Which operators carry a lower bound: one C–C π bond and one C–H σ bond of vinyl fluoride with its C2–H6 bond stretched to 2.25 Å

Vinyl fluoride (C₂H₃F, SMILES C=CF, with its heavy atoms numbered from the left), with its C2–H6 bond stretched from 1.08 to 2.25 Å. Bond lengths in Å: C1–C2 1.31. We keep 4 electrons in 4 localized RHF/def2-SVP orbitals, and freeze the other 20. Filled in the mean field: 1 = σ(C2–H6), 2 = π(C1–C2). Empty: 3 = σ*(C2–H6), 4 = π*(C1–C2).

Let a_p and b_p remove an up and a down electron from orbital p, and E_pq = a_p†a_q + b_p†b_q. Then H = Σ h_pq E_pq + ½ Σ (pq|rs) (E_pq E_rs − δ_qr E_ps) is defined by these rounded integrals, with h_pq = h_qp and (pq|rs) = (qp|rs) = (rs|pq). Any others are set to zero. That can drop small repulsion integrals. With that and the rounding, this H is only a model of the active space. Energies are in millihartree.
h11 = −1462, h22 = −1478, h33 = −1294, h44 = −1186, h13 = −213, h24 = 141
(11|11) = 451, (11|22) = 295, (11|33) = 456, (11|44) = 314, (22|22) = 468, (22|33) = 308, (22|44) = 471, (33|33) = 490, (33|44) = 334, (44|44) = 500
(12|12) = 12, (13|13) = 171, (14|14) = 18, (23|23) = 10, (24|24) = 138, (34|34) = 18
(11|13) = 16, (11|24) = −76, (22|13) = 104, (22|24) = −3, (33|13) = 13, (33|24) = −85, (44|13) = 120, (44|24) = −13
(12|14) = −13, (12|23) = 10, (12|34) = −13, (13|24) = −48, (14|23) = −12, (14|34) = 17, (23|34) = −13

E₀ is the lowest energy of this finite-basis H for 4 electrons with total spin 0. ⟨H⟩ is linear in the moments γ_pq = ⟨E_pq⟩ and Γ(pq|rs) = ⟨E_pq E_rs⟩ − δ_qr γ_ps, the spin-free one- and two-electron reduced density matrices (RDMs). As H is real, we can take the state to be real, with γ_pq = γ_qp and Γ(pq|rs) = Γ(rs|pq) = Γ(qp|sr). Minimizing ⟨H⟩ over all values of the moments that meet a chosen set of necessary conditions is a semidefinite program, and gives a lower bound (the variational 2-RDM method, or bootstrap).

Our operators are the excitations E_pq, the triplet excitations M_pq = √6 b_p†a_q, the singlet pairs S_pq = b_q a_p + b_p a_q, the triplet pairs T_pq = √6 a_q a_p, the hole pairs S† and T†, and c_p = √2 a_p and c†. The square roots only clear fractions. Averaging a state over all directions of its spin leaves γ and Γ unchanged, so we always do so, for trial states too. Then γ and Γ determine the averages of our operators' products, through ⟨a_p†a_q⟩ = γ_pq/2, ⟨a_p†b_r†b_s a_q⟩ = [2Γ(pq|rs) + Γ(ps|rq)]/6 and ⟨a_p†a_r†a_s a_q⟩ = [Γ(pq|rs) − Γ(ps|rq)]/6, and the same with a and b exchanged.

The N-representability conditions that we impose are:
- Sum rules, two for the number of electrons and one for the total spin: Σ γ_pp = 4, Σ_r Γ(pq|rr) = 3γ_pq and Σ_r Γ(pr|rq) = 0.
- The square O†O has ⟨O†O⟩ ≥ 0 for every real combination O of the operators in a chosen basis, so that their moment matrix ⟨A†B⟩ is positive semidefinite. It has a block for each type of operator, and the constant 1 counts as type E. Complete blocks give the P (S, T), Q (S†, T†) and G (E, M) conditions.

For a cubic operator O, the three-body terms cancel in the anticommutator {O†, O} = O†O + OO†, which we take as its square. So ⟨{O†, O}⟩ ≥ 0 is one more condition on the same moments (Erdahl). Cubic operators in the basis get blocks of their own, with entries ⟨{A†, B}⟩. The blocks Ec and Ma hold the products E_pq c_r (spin 1/2) and M_pq a_r (spin 3/2), and if complete they give the T2 condition. Sc and Ta hold S_pq c_r (spin 1/2) and T_pq a_r (spin 3/2), and give T1. Not all are independent, as S_pq c_r + S_qr c_p + S_rp c_q = 0.

This H is small enough to diagonalize, so we do that first. To make a trial state, we take the main kets of the exact lowest state, and optimize and round their amplitudes. This trial state, which we don't normalize, gives an upper bound. In its kets, pq creates the singlet pair a_p†b_q† + a_q†b_p†, and pp creates a_p†b_p†.
ψ = 200|11 22⟩ − 68|22 33⟩ − 38|11 44⟩ + 14|33 44⟩ − 10|12 34⟩ − 2|22 44⟩ − |11 33⟩ + |13 44⟩
Its energy is U ≈ −3896.160, and its correlation energy, counted from its first ket, is 91. The orbitals hold 1.78, 1.92, 0.22 and 0.08 electrons. By the gap we mean U minus the lower bound, and by a gain or loss a rise or fall of the lower bound. We also use E₀ to judge our progress and decide when to stop.

With every linear and quadratic operator in the basis the gap is 3.33, and we keep those throughout. We start with all 116 cubic operators as well. The bound is then −3896.345, and the gap is 0.185. The question is which of our operators the bound needs, if we let the gap grow to a limit of about 2.05. Choices are made before rounding, and ties or very near ties are broken arbitrarily. Gains, losses and computed bounds follow from the rounded gaps, so a very small gain or loss shows as zero. Moments, matrix entries, weights and other diagnostics are each rounded from unrounded values, so they can disagree in the last digits, or show as zero when small. Numbers are computed in floating point unless they are called proved. Proved bounds are rounded outwards, and the windows between them come from the printed numbers, as do percentages. By the minimizer we mean the optimal moments, taken near their analytic centre if they aren't unique.

block | operators | gap without it | gap with no other cubic block
Ec | 64 | 0.443 | 0.186
Ma | 24 | 0.185 | 0.443
Sc | 24 | 0.185 | 0.443
Ta | 4 | 0.185 | 3.33

To make the search smaller, we first try removing each whole block, largest first, and do so unless the total loss would be too great. That removes blocks Ec, Ma and Ta, which leaves a gap of 0.443. We then try removing each operator in turn, and drop S11c2, S14c2, S14c3, S23c1, S23c4 and S33c2, which add little. That leaves a gap of 0.445. From here we remove one operator at a time. Removing an operator is like adding an infinite ε to its diagonal entry in the moment matrix. As ε grows, the bound falls at the rate Z, the operator's diagonal entry in the certificate's Gram matrix. But Z shrinks as other operators take over, at first over the range r = −Z/(dZ/dε). So Zr is a rough guide to the loss. It is usually too low, and far too low if the others can't take over fully. One extra solve gives Z and r for every operator, from the interior-point solver's Hessian on the central path at a barrier weight of gap/200. The first time, we try every removal by solving again. After that we try the four with the least Zr, five at random, and those that lost least when last tried. We take the one that loses least, and the tables show it with a random sample of the others that we tried.

Next we remove S24c1, which leaves a gap of 0.449.

With 17 operators left, the gap is 0.449. We try 10 removals, and show 8.
operator | Z | r | Zr | loss
S11c3 | 14 | 0.0016 | 0.022 | 0.032
S12c3 | 4.2 | 0.0016 | 0.007 | 0.008
S12c4 | 41 | 0.0016 | 0.066 | 0.145
S22c4 | 16 | 0.0014 | 0.022 | 0.027
S24c3 | 35 | 0.00092 | 0.032 | 0.075
S33c1 | 13 | 0.0018 | 0.023 | 0.033
S34c1 | 24 | 0.0051 | 0.12 | 0.132
S44c1 | 0.83 | 0.068 | 0.056 | 0.056
We remove S12c3, which takes three electrons from σ(C2–H6), π(C1–C2) and σ*(C2–H6).
The new minimizer has Γ(11|22) = 3.416 (3.437 in ψ) and Γ(12|21) = −1.694 (−1.706 in ψ; coefficient 12 in ⟨H⟩, counting every term with this moment). For A = S13c2, B = S12c3, C = S34c1 and D = S11c4,
⟨{A†, A}⟩ = 4 − 2γ11 − 2γ22 − 2γ33 + Γ(11|22) + 2Γ(11|33) + 2Γ(13|31) + Γ(22|33) = 0.00961
⟨{A†, B}⟩ = −2 + γ11 + γ22 + γ33 − Γ(11|22) − Γ(11|33) − Γ(12|21) − Γ(13|31) + Γ(23|32) = −0.01881, ⟨{B†, B}⟩ = 4 − 2γ11 − 2γ22 − 2γ33 + 2Γ(11|22) + Γ(11|33) + 2Γ(12|21) + Γ(22|33) = 0.0374
⟨{A†, C}⟩ = γ24 + Γ(12|41) − Γ(23|34) − Γ(24|33) = 0.00327, ⟨{B†, C}⟩ = γ24 − Γ(11|24) − Γ(12|41) − Γ(23|34) − Γ(24|33) = −0.0004, ⟨{C†, C}⟩ = 4 − 2γ11 − 2γ33 − 2γ44 + Γ(11|33) + Γ(11|44) + 2Γ(33|44) + 2Γ(34|43) = 0.038
⟨{A†, D}⟩ = 2Γ(13|42) = −0.0983, ⟨{B†, D}⟩ = 2Γ(12|43) = 0.1920, ⟨{C†, D}⟩ = 2γ13 − 2Γ(11|13) − 2Γ(13|44) − 2Γ(14|43) = 0.011, ⟨{D†, D}⟩ = 8 − 8γ11 − 4γ44 + 4Γ(11|11) + 4Γ(11|44) = 1.10
So O = A + 0.36B − 0.1C + 0.03D has ⟨{O†, O}⟩ = −0.00016, against 0.00026 in ψ.

With 16 operators left, the gap is 0.457. We try 7 removals, and show 5.
operator | Z | r | Zr | loss
S11c3 | 16 | 0.0016 | 0.026 | 0.032
S13c2 | 14 | 0.0010 | 0.014 | 0.004
S22c4 | 13 | 0.0016 | 0.021 | 0.025
S33c4 | 0.019 | 1.7 | 0.032 | 0.075
S34c1 | 28 | 0.0092 | 0.26 | 0.126
We remove S13c2, which takes three electrons from σ(C2–H6), π(C1–C2) and σ*(C2–H6). That makes S44c1 matter more: its loss rises from 0.061 to 0.149.
The new minimizer has Γ(11|22) = 3.416 (3.437 in ψ) and γ44 = 0.0825 (0.0791 in ψ). For A = S13c2, B = S44c2, C = S34c1 and D = S11c4,
⟨{A†, A}⟩ = 4 − 2γ11 − 2γ22 − 2γ33 + Γ(11|22) + 2Γ(11|33) + 2Γ(13|31) + Γ(22|33) = 0.00932
⟨{A†, B}⟩ = 4Γ(14|34) = −0.00011, ⟨{B†, B}⟩ = 8 − 4γ22 − 8γ44 + 4Γ(22|44) + 4Γ(44|44) = 0.0019
⟨{A†, C}⟩ = γ24 + Γ(12|41) − Γ(23|34) − Γ(24|33) = 0.0030, ⟨{B†, C}⟩ = 2Γ(12|34) = 0.0066, ⟨{C†, C}⟩ = 4 − 2γ11 − 2γ33 − 2γ44 + Γ(11|33) + Γ(11|44) + 2Γ(33|44) + 2Γ(34|43) = 0.037
⟨{A†, D}⟩ = 2Γ(13|42) = −0.1000, ⟨{B†, D}⟩ = −4Γ(12|14) = 0.0000, ⟨{C†, D}⟩ = 2γ13 − 2Γ(11|13) − 2Γ(13|44) − 2Γ(14|43) = 0.011, ⟨{D†, D}⟩ = 8 − 8γ11 − 4γ44 + 4Γ(11|11) + 4Γ(11|44) = 1.096
So O = A + 0.6B − 0.2C + 0.1D has ⟨{O†, O}⟩ = −0.00091, against 0.0010 in ψ.

With 15 operators left, the gap is 0.461. We try 8 removals, and show 7.
operator | Z | r | Zr | loss
S11c3 | 16 | 0.0019 | 0.030 | 0.033
S12c4 | 31 | 0.0024 | 0.074 | 0.209
S13c4 | 136 | 0.011 | 1.5 | 0.209
S24c3 | 48 | 0.0021 | 0.10 | 0.193
S33c1 | 9.5 | 0.0036 | 0.034 | 0.038
S44c2 | 26 | 0.0028 | 0.073 | 0.055
S44c3 | 0.023 | 1.5 | 0.035 | 0.065
We remove S11c3, which takes three electrons from σ(C2–H6) and σ*(C2–H6). That makes S12c4 matter more: its loss rises from 0.209 to 0.300.
The new minimizer has γ13 = −0.007 (−0.001 in ψ; coefficient −426 in ⟨H⟩) and γ33 = 0.2178 (0.2152 in ψ). For A = S11c3, B = S33c1, C = S44c1 and D = S44c3,
⟨{A†, A}⟩ = 8 − 8γ11 − 4γ33 + 4Γ(11|11) + 4Γ(11|33) = 0.0018
⟨{A†, B}⟩ = 4γ13 − 4Γ(11|13) − 4Γ(13|33) = −0.0025, ⟨{B†, B}⟩ = 8 − 4γ11 − 8γ33 + 4Γ(11|33) + 4Γ(33|33) = 0.0028
⟨{A†, C}⟩ = −4Γ(14|34) = 0.000, ⟨{B†, C}⟩ = 4Γ(34|34) = 0.039, ⟨{C†, C}⟩ = 8 − 4γ11 − 8γ44 + 4Γ(11|44) + 4Γ(44|44) = 1.10
⟨{A†, D}⟩ = 4Γ(14|14) = −0.094, ⟨{B†, D}⟩ = −4Γ(14|34) = 0.00, ⟨{C†, D}⟩ = −4γ13 + 4Γ(13|44) = 0.01, ⟨{D†, D}⟩ = 8 − 4γ33 − 8γ44 + 4Γ(33|44) + 4Γ(44|44) = 6.82
So O = A + 0.8B − 0.03C + 0.01D has ⟨{O†, O}⟩ = −0.0025, against 0.00019 in ψ.

With 14 operators left, the gap is 0.494. We try 11 removals, and show 7.
operator | Z | r | Zr | loss
S11c4 | 0.29 | 0.26 | 0.075 | 0.166
S12c4 | 36 | 0.0039 | 0.14 | 0.300
S13c4 | 122 | 0.010 | 1.2 | 0.197
S22c1 | 0.056 | 2.1 | 0.12 | 0.220
S33c1 | 4.1 | 0.0026 | 0.011 | 0.019
S44c1 | 1.1 | 0.21 | 0.23 | 0.295
S44c2 | 33 | 0.010 | 0.33 | 0.204
We remove S33c1, which takes three electrons from σ(C2–H6) and σ*(C2–H6).
The new minimizer has γ33 = 0.2175 (0.2152 in ψ) and Γ(33|44) = 0.016 (0.025 in ψ). For A = S33c1, B = S34c2, C = S44c1 and D = S22c1,
⟨{A†, A}⟩ = 8 − 4γ11 − 8γ33 + 4Γ(11|33) + 4Γ(33|33) = 0.0026
⟨{A†, B}⟩ = 2Γ(12|34) = 0.0041, ⟨{B†, B}⟩ = 4 − 2γ22 − 2γ33 − 2γ44 + Γ(22|33) + Γ(22|44) + 2Γ(33|44) + 2Γ(34|43) = 0.0376
⟨{A†, C}⟩ = 4Γ(34|34) = 0.046, ⟨{B†, C}⟩ = 2Γ(12|43) = 0.191, ⟨{C†, C}⟩ = 8 − 4γ11 − 8γ44 + 4Γ(11|44) + 4Γ(44|44) = 1.09
⟨{A†, D}⟩ = 4Γ(23|23) = −0.067, ⟨{B†, D}⟩ = −2Γ(13|24) − 2Γ(14|23) = −0.388, ⟨{C†, D}⟩ = 4Γ(24|24) = −1.48, ⟨{D†, D}⟩ = 8 − 4γ11 − 8γ22 + 4Γ(11|22) + 4Γ(22|22) = 6.83
So O = A + B − 0.2C + 0.03D has ⟨{O†, O}⟩ = −0.0062, against 0.0019 in ψ.

With 13 operators left, the gap is 0.513. We try 9 removals, and show 8.
operator | Z | r | Zr | loss
S11c4 | 0.32 | 0.25 | 0.080 | 0.178
S12c4 | 31 | 0.0039 | 0.12 | 0.314
S22c3 | 0.81 | 0.18 | 0.15 | 0.315
S22c4 | 25 | 0.0066 | 0.17 | 0.161
S34c1 | 28 | 0.022 | 0.62 | 0.223
S34c2 | 44 | 0.0058 | 0.26 | 0.269
S44c2 | 30 | 0.0078 | 0.23 | 0.263
S44c3 | 0.019 | 1.7 | 0.032 | 0.070
We remove S44c3, which takes three electrons from σ*(C2–H6) and π*(C1–C2). That makes S34c2 matter more: its loss rises from 0.269 to 0.421.
The new minimizer has Γ(33|44) = 0.016 (0.025 in ψ) and γ44 = 0.083 (0.079 in ψ). For A = S24c3, B = S12c4, C = S44c1 and D = S44c3,
⟨{A†, A}⟩ = 4 − 2γ22 − 2γ33 − 2γ44 + Γ(22|33) + 2Γ(22|44) + 2Γ(24|42) + Γ(33|44) = 0.01090
⟨{A†, B}⟩ = γ13 − Γ(12|23) − Γ(13|22) + Γ(14|43) = 0.0023, ⟨{B†, B}⟩ = 4 − 2γ11 − 2γ22 − 2γ44 + 2Γ(11|22) + Γ(11|44) + 2Γ(12|21) + Γ(22|44) = 0.0388
⟨{A†, C}⟩ = 2Γ(13|42) = −0.1034, ⟨{B†, C}⟩ = 2γ24 − 2Γ(11|24) − 2Γ(12|41) − 2Γ(24|44) = 0.004, ⟨{C†, C}⟩ = 8 − 4γ11 − 8γ44 + 4Γ(11|44) + 4Γ(44|44) = 1.096
⟨{A†, D}⟩ = −4γ24 + 2Γ(24|33) + 4Γ(24|44) = 0.053, ⟨{B†, D}⟩ = −2Γ(13|24) − 2Γ(14|23) = −0.390, ⟨{C†, D}⟩ = −4γ13 + 4Γ(13|44) = 0.01, ⟨{D†, D}⟩ = 8 − 4γ33 − 8γ44 + 4Γ(33|44) + 4Γ(44|44) = 6.82
So O = A − 0.3B + 0.1C − 0.03D has ⟨{O†, O}⟩ = −0.0011, against 0.0036 in ψ.

With 12 operators left, the gap is 0.583. We try 7 removals, and show 6.
operator | Z | r | Zr | loss
S11c4 | 0.34 | 0.26 | 0.088 | 0.185
S12c4 | 19 | 0.0072 | 0.14 | 0.283
S22c4 | 24 | 0.0086 | 0.21 | 0.160
S24c3 | 48 | 0.0022 | 0.11 | 0.145
S33c4 | 0.021 | 1.8 | 0.038 | 0.074
S44c2 | 32 | 0.0088 | 0.28 | 0.252
We remove S33c4, which takes three electrons from σ*(C2–H6) and π*(C1–C2).
The new minimizer has Γ(14|41) = −0.074 (−0.066 in ψ; coefficient 18 in ⟨H⟩) and γ33 = 0.219 (0.215 in ψ). For A = S13c4, B = S34c1, C = S11c4 and D = S33c4,
⟨{A†, A}⟩ = 4 − 2γ11 − 2γ33 − 2γ44 + 2Γ(11|33) + Γ(11|44) + 2Γ(13|31) + Γ(33|44) = 0.01037
⟨{A†, B}⟩ = −2 + γ11 + γ33 + γ44 − Γ(11|33) − Γ(13|31) + Γ(14|41) − Γ(33|44) − Γ(34|43) = −0.01991, ⟨{B†, B}⟩ = 4 − 2γ11 − 2γ33 − 2γ44 + Γ(11|33) + Γ(11|44) + 2Γ(33|44) + 2Γ(34|43) = 0.0397
⟨{A†, C}⟩ = −4γ13 + 4Γ(11|13) + 2Γ(13|44) = −0.0255, ⟨{B†, C}⟩ = 2γ13 − 2Γ(11|13) − 2Γ(13|44) − 2Γ(14|43) = 0.0116, ⟨{C†, C}⟩ = 8 − 8γ11 − 4γ44 + 4Γ(11|11) + 4Γ(11|44) = 1.097
⟨{A†, D}⟩ = −4γ13 + 4Γ(13|33) + 2Γ(13|44) = −0.006, ⟨{B†, D}⟩ = 2γ13 − 2Γ(13|33) + 2Γ(14|43) = 0.004, ⟨{C†, D}⟩ = 4Γ(13|13) = −2.43, ⟨{D†, D}⟩ = 8 − 8γ33 − 4γ44 + 4Γ(33|33) + 4Γ(33|44) = 6.82
So O = A + 0.5B + 0.1C + 0.03D has ⟨{O†, O}⟩ = −0.0013, against 0.0013 in ψ.

With 11 operators left, the gap is 0.657. We try 9 removals, and show 8.
operator | Z | r | Zr | loss
S11c4 | 0.067 | 1.3 | 0.087 | 0.149
S12c4 | 17 | 0.0071 | 0.12 | 0.242
S13c4 | 113 | 0.0077 | 0.87 | 0.240
S22c3 | 0.68 | 0.18 | 0.12 | 0.227
S22c4 | 29 | 0.0094 | 0.27 | 0.174
S24c3 | 59 | 0.0030 | 0.18 | 0.151
S34c1 | 28 | 0.020 | 0.56 | 0.206
S44c2 | 26 | 0.010 | 0.26 | 0.232
We remove S11c4, which takes three electrons from σ(C2–H6) and π*(C1–C2).
The new minimizer has γ44 = 0.083 (0.079 in ψ). For A = S22c4 and B = S11c4,
⟨{A†, A}⟩ = 8 − 8γ22 − 4γ44 + 4Γ(22|22) + 4Γ(22|44) = 0.0013
⟨{A†, B}⟩ = 4Γ(12|12) = 0.058, ⟨{B†, B}⟩ = 8 − 8γ11 − 4γ44 + 4Γ(11|11) + 4Γ(11|44) = 1.10
So O = A − 0.05B has ⟨{O†, O}⟩ = −0.0018, against 0.0010 in ψ.

With 10 operators left, the gap is 0.806. We try 9 removals, and show 8.
operator | Z | r | Zr | loss
S13c4 | 82 | 0.0030 | 0.25 | 0.164
S22c1 | 0.069 | 2.4 | 0.17 | 0.335
S22c3 | 0.78 | 0.16 | 0.12 | 0.219
S22c4 | 28 | 0.0068 | 0.19 | 0.109
S24c3 | 36 | 0.0015 | 0.054 | 0.160
S34c1 | 22 | 0.0093 | 0.20 | 0.162
S34c2 | 48 | 0.011 | 0.53 | 0.419
S44c2 | 26 | 0.0089 | 0.23 | 0.154
We remove S22c4, which takes three electrons from π(C1–C2) and π*(C1–C2). That makes S34c1 matter more: its loss rises from 0.162 to 0.265.
The new minimizer has γ44 = 0.083 (0.079 in ψ). For A = S22c4, B = S13c4 and C = S34c1,
⟨{A†, A}⟩ = 8 − 8γ22 − 4γ44 + 4Γ(22|22) + 4Γ(22|44) = 0
⟨{A†, B}⟩ = 4Γ(12|32) = −0.0051, ⟨{B†, B}⟩ = 4 − 2γ11 − 2γ33 − 2γ44 + 2Γ(11|33) + Γ(11|44) + 2Γ(13|31) + Γ(33|44) = 0.012
⟨{A†, C}⟩ = −2Γ(12|32) = 0.003, ⟨{B†, C}⟩ = −2 + γ11 + γ33 + γ44 − Γ(11|33) − Γ(13|31) + Γ(14|41) − Γ(33|44) − Γ(34|43) = −0.022, ⟨{C†, C}⟩ = 4 − 2γ11 − 2γ33 − 2γ44 + Γ(11|33) + Γ(11|44) + 2Γ(33|44) + 2Γ(34|43) = 0.041
So O = A + 0.9B + 0.4C has ⟨{O†, O}⟩ = −0.0063, against 0.00055 in ψ.

With 9 operators left, the gap is 0.915. We try 7 removals, and show 6.
operator | Z | r | Zr | loss
S12c4 | 20 | 0.0069 | 0.14 | 0.327
S22c3 | 0.82 | 0.17 | 0.14 | 0.265
S24c3 | 15 | 0.0016 | 0.024 | 0.138
S34c1 | 28 | 0.019 | 0.53 | 0.265
S44c1 | 1.3 | 0.38 | 0.49 | 0.555
S44c2 | 16 | 0.0058 | 0.093 | 0.094
We remove S44c2, which takes three electrons from π(C1–C2) and π*(C1–C2).
The new minimizer has γ44 = 0.083 (0.079 in ψ) and Γ(12|34) = 0.011 (0.003 in ψ; coefficient −26 in ⟨H⟩). For A = S44c2 and B = S34c1,
⟨{A†, A}⟩ = 8 − 4γ22 − 8γ44 + 4Γ(22|44) + 4Γ(44|44) = 0.002
⟨{A†, B}⟩ = 2Γ(12|34) = 0.021, ⟨{B†, B}⟩ = 4 − 2γ11 − 2γ33 − 2γ44 + Γ(11|33) + Γ(11|44) + 2Γ(33|44) + 2Γ(34|43) = 0.042
So O = A − 0.4B has ⟨{O†, O}⟩ = −0.0081, against 0.0022 in ψ.

With 8 operators left, the gap is 1.009. We try 6 removals.
operator | Z | r | Zr | loss
S12c4 | 20 | 0.0070 | 0.14 | 0.272
S22c1 | 0.063 | 2.4 | 0.15 | 0.289
S22c3 | 0.80 | 0.17 | 0.14 | 0.231
S24c3 | 20 | 0.0011 | 0.022 | 0.103
S34c1 | 24 | 0.016 | 0.38 | 0.209
S44c1 | 1.3 | 0.40 | 0.52 | 0.472
We remove S24c3, which takes three electrons from π(C1–C2), σ*(C2–H6) and π*(C1–C2).

With 7 operators left, the gap is 1.112. We try 5 removals.
operator | Z | r | Zr | loss
S12c4 | 17 | 0.0072 | 0.12 | 0.172
S22c1 | 0.057 | 2.4 | 0.14 | 0.289
S22c3 | 0.65 | 0.15 | 0.10 | 0.144
S34c1 | 22 | 0.040 | 0.88 | 0.303
S44c1 | 1.2 | 0.38 | 0.46 | 0.392
We remove S22c3, which takes three electrons from π(C1–C2) and σ*(C2–H6). That makes S44c1 matter more: its loss rises from 0.392 to 1.473.

With 6 operators left, the gap is 1.256. We try 6 removals, and show 5.
operator | Z | r | Zr | loss
S12c4 | 0.72 | 0.030 | 0.022 | 0.029
S13c4 | 81 | 0.027 | 2.2 | 0.496
S22c1 | 0.056 | 2.4 | 0.13 | 0.274
S34c1 | 27 | 0.059 | 1.6 | 0.496
S44c1 | 1.7 | 0.73 | 1.2 | 1.473
We remove S12c4, which takes three electrons from σ(C2–H6), π(C1–C2) and π*(C1–C2).

With 5 operators left, the gap is 1.285. We try 5 removals.
operator | Z | r | Zr | loss
S13c4 | 76 | 0.029 | 2.2 | 0.470
S22c1 | 0.052 | 2.4 | 0.12 | 0.261
S34c1 | 28 | 0.054 | 1.5 | 0.470
S34c2 | 67 | 0.23 | 15 | 2.03
S44c1 | 1.7 | 0.72 | 1.2 | 1.446
We remove S22c1, which takes three electrons from σ(C2–H6) and π(C1–C2).

We stop at four operators, the fewest that we set out to keep. The cheapest further removal, of S13c4, would leave a gap of 2.017. We end with these 4 cubic operators, for which the bound is −3897.706 and the gap is 1.546:
Block Sc: S13c4, S34c1, S34c2, S44c1

Losses don't add. Two operators that can stand in for each other lose more together than the sum, and two that need each other lose less. We try all 6 pairs that share an orbital or a block:
A | B | without A | without B | without both
S13c4 | S34c1 | 0.471 | 0.471 | 0.471
S13c4 | S34c2 | 0.471 | 1.77 | 1.78
S13c4 | S44c1 | 0.471 | 1.77 | 1.78
S34c1 | S34c2 | 0.471 | 1.77 | 1.78
S34c1 | S44c1 | 0.471 | 1.77 | 1.78
S34c2 | S44c1 | 1.77 | 1.77 | 1.77

For comparison, a greedy search upwards from no cubic operators picks these, with the gap after each: S33c2 and S34c1 → 1.599; S11c2 → 1.481; S22c4 → 1.407.

The dual solution is a certificate: it writes ⟨H⟩ as the bound plus nonnegative terms, such as weighted squares. A term's slack is its value in ψ, so the slacks add up to the gap and show where the bound, or ψ, falls short. In a tight certificate, an operator's square can therefore have a large weight only if the operator nearly annihilates ψ. A certificate's split into squares isn't unique, so squares that we quote in different places can come from different splits.

The sum-of-squares certificate for the conditions that we chose, rounded to rational numbers and verified in exact arithmetic, proves E₀ ≥ −3897.707. These are some of its main squares:
weight | operator | slack
177 | E24 − 0.5 E33 − 0.46 E11 + 0.92 + … | 0.29
115 | E33 + 0.98 E11 − 0.83 E13 − 1.98 + … | 0.32
34 | S33 + 0.34 S11 − 0.27 S13 − 0.14 S24 + … | 0.10
28 | S11† + 0.35 S33† − 0.17 S24† − 0.14 S13† + … | 0.05
81 | S13c4 + 0.59 S34c1 | 0.03
64 | S34c2 − 0.2 S44c1 | 0.22
To see why S33 and S11 go together, note that S33|22 33⟩ = S11|11 22⟩. These kets have amplitudes −68 and 200 in ψ, so they cancel in S33 + 0.34 S11. Its square averages to 0.0002 in ψ, against 0.41 for S33 alone.
Note that S11†|22 33⟩ = S33†|11 22⟩. These kets have amplitudes −68 and 200 in ψ, so they cancel in S11† + 0.34 S33†. Its square averages to 0.0005 in ψ, against 0.41 for S11† alone.
Note that (S34c2)†|12 34⟩ = (S44c1)†|22 33⟩. These kets have amplitudes −10 and −68 in ψ, so they cancel in the adjoint of S34c2 − 0.15 S44c1. Its square averages to 0.0032 in ψ, against 0.034 for S34c2 alone.

With the trial state, we have proved −3897.707 ≤ E₀ ≤ −3896.160, a window of 1.547, or 1.7% of ψ's correlation energy. Our earlier diagonalization gave E₀ ≈ −3896.225, so the lower bound is off by 1.482 and the upper by 0.065.